Barta's bound for the XXZ model on a hexagonal bipyramid

For 8 spins 1/2, H = Σ (−SᵢˣSⱼˣ − SᵢʸSⱼʸ + 2 SᵢᶻSⱼᶻ) over 18 bonds: the path 1–2–…–7, 1–6, 1–7, 1–8, 2–7, 2–8, 3–7, 3–8, 4–7, 4–8, 5–7, 5–8, 6–8. Bound the lowest energy E with total Sᶻ = 0, and the step from E to the lowest energy with Sᶻ = 1.

Bounds are rounded outwards (lower ones down, upper ones up) unless marked “about”, and the stars' minima are rounded down. Errors and the step's range come from the printed bounds.

Every exchange element is −1/2, though the graph has odd loops, so E ≥ min Hψ/ψ for any ψ > 0 on the 70 configurations with 4 spins down. If a counts antiparallel bonds, ψ = 1 has Hψ/ψ = 9 − 1.5a. As a is at most 12 and averages 18×2×4×4/(8×7) = 72/7, −9 ≤ E ≤ −6.428.

Take ψ = tᵃ with t = 1.33. Exchanging an antiparallel bond's spins adds −½t^(the change in a) to the diagonal energy. The worst configuration at each a:
a | configurations | down spins of the worst | Hψ/ψ
12 | 22 | {1,3,5,7} | −3 − ½(6 + 6t⁻²) ≥ −7.696
10 | 36 | {1,2,4,7} | −1 − ½(5t² + 4 + t⁻²) ≥ −7.705
8 | 12 | {1,2,3,7} | 1 − ½(2t⁴ + 6t²) ≥ −7.436
So E ≥ −7.705. Raising t worsens the row a = 10, and lowering it a = 12. Numerically, those values of a hold 32% and 65% of the true state's weight.

For comparison, a star of d bonds with Sᶻ = m has its lowest level at −Δ/4 − ½√((d+1)²/4 + (Δ² − 1)m²) if |m| ≤ (d − 1)/2, where Δ = 2 is the zz coupling. Its polarized states, at Δd/4, lie higher. H is half the sum of the stars of 4 and 6 bonds around every site, with the minima −0.5 − ½√(2.5² + 3×1.5²) and −0.5 − ½√(3.5² + 3×2.5²), so E ≥ ½(−6×2.303 − 2×3.284) = −10.193.

The eigenvector certifies −7.22654 ≤ E ≤ −7.22653. Barta's and Rayleigh's bounds, each optimized, with parameters counted after symmetry and errors relative to that upper end:
  tᵃ (1 parameter): −7.699 (6.5%) and −7.180 (0.64%)
  a factor per bond (2 parameters): −7.409 (2.5%) and −7.2175 (0.12%)
  + pairs at distance 2 (3 parameters): −7.331 (1.4%) and −7.2222 (0.060%)
Rayleigh's best t is about 1.333, and at its unrounded value Barta's bound is about −7.72.

With 3 spins down, such functions give [−6.422, −6.2921]. So by them alone the step lies between −6.422 + 7.2222 = 0.8002 and −6.2921 + 7.331 = 1.0389. That sector's eigenvector certifies [−6.29576, −6.29575], and the two eigenvectors narrow the difference to [0.93077, 0.93079].